Onsager's lower bound for Am⁵²⁺

Am⁵²⁺ (technetium-like americium) has 43 electrons and a fixed nucleus, with H = Σᵢ(−½∇ᵢ² − 95/rᵢ) + W (continuum, nonrelativistic, atomic units), where W sums 1/rᵢⱼ over 903 pairs. Bound its lowest energy E by replacing W with a one-electron potential.

Bounds are rounded outwards (lower ones down, upper ones up). Gaps and percentages come from the printed numbers.

The Hartree–Fock determinant [Kr] 4d⁷ ⁴F gives E ≤ −25759. Its repulsion, 5021, is a spherical Hartree energy of 5369 less X = 348 for exchange and self-interaction. Dropping W leaves hydrogenic shells with 2, 8, 18 and 15 electrons, so E ≥ −95²(2/2 + 8/8 + 18/18 + 15/32) ≥ −31306.

Smear each electron into a unit cloud ∝ exp(−|x − xᵢ|²/s²). By Newton's theorem two clouds repel by at most 1/rᵢⱼ, and the 43 clouds minus any screening charge σ have positive Coulomb energy, a square that we drop. If σ is a sum of Gaussians with charges q and radii a,

W ≥ Σᵢu(rᵢ) − D,  u(r) = Σq erf(r/√(a² + s²))/r − 1/(√(2π)s),  D = ΣΣqq′/√(π(a² + a′²)).

The electrons are now independent, so E is at least the sum of the 43 lowest levels of −½∇² − 95/r + u, less D. One Gaussian, with q = 38, a = 0.12 and s = 0.036, makes u = 38 erf(r/√0.015696)/r − 1/(0.036√(2π)) and D = 38²/(0.12√(2π)) ≤ 4800.61. Sturm counts bound the levels from below, per electron: 1s² −4183.72, 2s² −827.19, 2p⁶ −819.11, 3s² −280.94, 3p⁶ −271.64, 3d¹⁰ −250.30, 4s² −144.64, 4p⁶ −140.18, 4d⁷ −130.79, so E ≥ −21677.09 − 4800.61 ≥ −26478.

Mean radii run from 0.016 to 0.32, so let each electron take, at each r, the allowed s that makes u largest. Each row refits the parameters (the first four rows start from the later ones), and its gap is measured from −25759.

Gaussians in σ | total charge | allowed widths | E ≥ | gap | gap/X | seconds
1 | 38 | 0.036 | −26478 | 719 | 2.07 | 0.9
4 | 43.1 | 0.032 | −26323 | 564 | 1.62 | 0.7
4 | 43.1 | 0.02, 0.056 | −26171 | 412 | 1.18 | 1
4 | 43.27 | 0.017, 0.037, 0.086 | −26129 | 370 | 1.06 | 1
1 | 36.7 | all | −26331 | 572 | 1.64 | 0.6
2 | 41.2 | all | −26113 | 354 | 1.02 | 0.7
3 | 42.8 | all | −26090 | 331 | 0.951 | 2
4 | 43 | all | −26088 | 329 | 0.945 | 3

Of the first row's gap, more Gaussians alone remove 22%, free widths alone 20%, and both 54%.

With the single width 0.032, (q, a) = (1.1, 0.032), (5, 0.047), (15.8, 0.099), (21.2, 0.25) gives D ≤ 5041.77 and, per electron, the lower bounds 1s² −4138.45, 2s² −810.82, 2p⁶ −796.31, 3s² −279.91, 3p⁶ −270.49, 3d¹⁰ −249.73, 4s² −136.49, 4p⁶ −131.96, 4d⁷ −122.83, so E ≥ −21281.01 − 5041.77 ≥ −26323.

The last row's (q, a) = (1.7, 0.015), (5.2, 0.042), (15.6, 0.1), (20.5, 0.26) gives D ≤ 5216.04 (the unrounded sum of self-energies near 76.9, 257, 971, 645 and cross terms near 224, 296, 151, 844, 457, 1295). At a few radii, with one term for each Gaussian and the smeared electron's self-energy last, adding the terms as rounded:

r | best s | u(r) | screened charge 95 − ru
0.01 | 0.011 | 94 + 133 + 174 + 89 − 36 = 454 | 90.5
0.02 | 0.014 | 71 + 124 + 172 + 89 − 28 = 428 | 86.4
0.05 | 0.022 | 33.7 + 89.9 + 159.2 + 87.6 − 18.1 = 352.3 | 77.4
0.1 | 0.036 | 17.0 + 51.5 + 127.4 + 84.0 − 11.1 = 268.8 | 68.1
0.2 | 0.067 | 8.5 + 26.0 + 76.5 + 72.6 − 6.0 = 177.6 | 59.5
0.5 | 0.18 | 3.40 + 10.40 + 31.18 + 39.96 − 2.22 = 82.72 | 53.6

Its lowest levels, beside those of the bare nucleus:

subshell | electrons | −95²/2n² | level ≥ | running sum
1s | 2 | −4513 | −4074.97 | −8149.94
2s | 2 | −1128 | −798.66 | −9747.26
2p | 6 | −1128 | −778.61 | −14418.92
3s | 2 | −501 | −275.88 | −14970.68
3p | 6 | −501 | −266.05 | −16566.98
3d | 10 | −501 | −247.43 | −19041.28
4s | 2 | −282 | −129.90 | −19301.08
4p | 6 | −282 | −125.29 | −20052.82
4d | 7 | −282 | −116.88 | −20870.98

So E ≥ −20870.98 − 5216.04 ≥ −26088, and the gap of 329 is 1.3% of the upper bound's size and 6.6% of the repulsion. Deleting each Gaussian in turn, without refitting, costs 67, 278, 1064 and 661.

Evaluating each step in the determinant splits the gap (uncertified):

source | first row | last row
smearing | 316 | 144
square: clouds about their spherical mean | 248 | 181
square: that mean minus σ | 141 | 1
the rest: orbital relaxation, mesh and rounding | 14 | 3

The hole energy, u minus the potential of σ, stands in for exchange. Per electron:

orbital | ⟨r⟩ | s there | exchange | hole energy | ratio
1s | 0.016 | 0.012 | −33.5 | −51.5 | 1.5
2s | 0.066 | 0.027 | −14.0 | −24.3 | 1.7
2p | 0.056 | 0.024 | −14.0 | −27.0 | 1.9
3s | 0.16 | 0.054 | −6.90 | −12.6 | 1.8
3p | 0.15 | 0.050 | −6.77 | −13.3 | 2.0
3d | 0.13 | 0.044 | −6.60 | −14.3 | 2.2
4s | 0.32 | 0.11 | −3.52 | −6.74 | 1.9
4p | 0.32 | 0.11 | −3.29 | −6.93 | 2.1
4d | 0.30 | 0.099 | −3.09 | −7.12 | 2.3

Summed over the determinant's electrons, hole energies overshoot exchange by 36, 99, 128 and 56 in shells n = 1, 2, 3 and 4. The gap is 2.9 times the 4d orbital's binding energy, 115.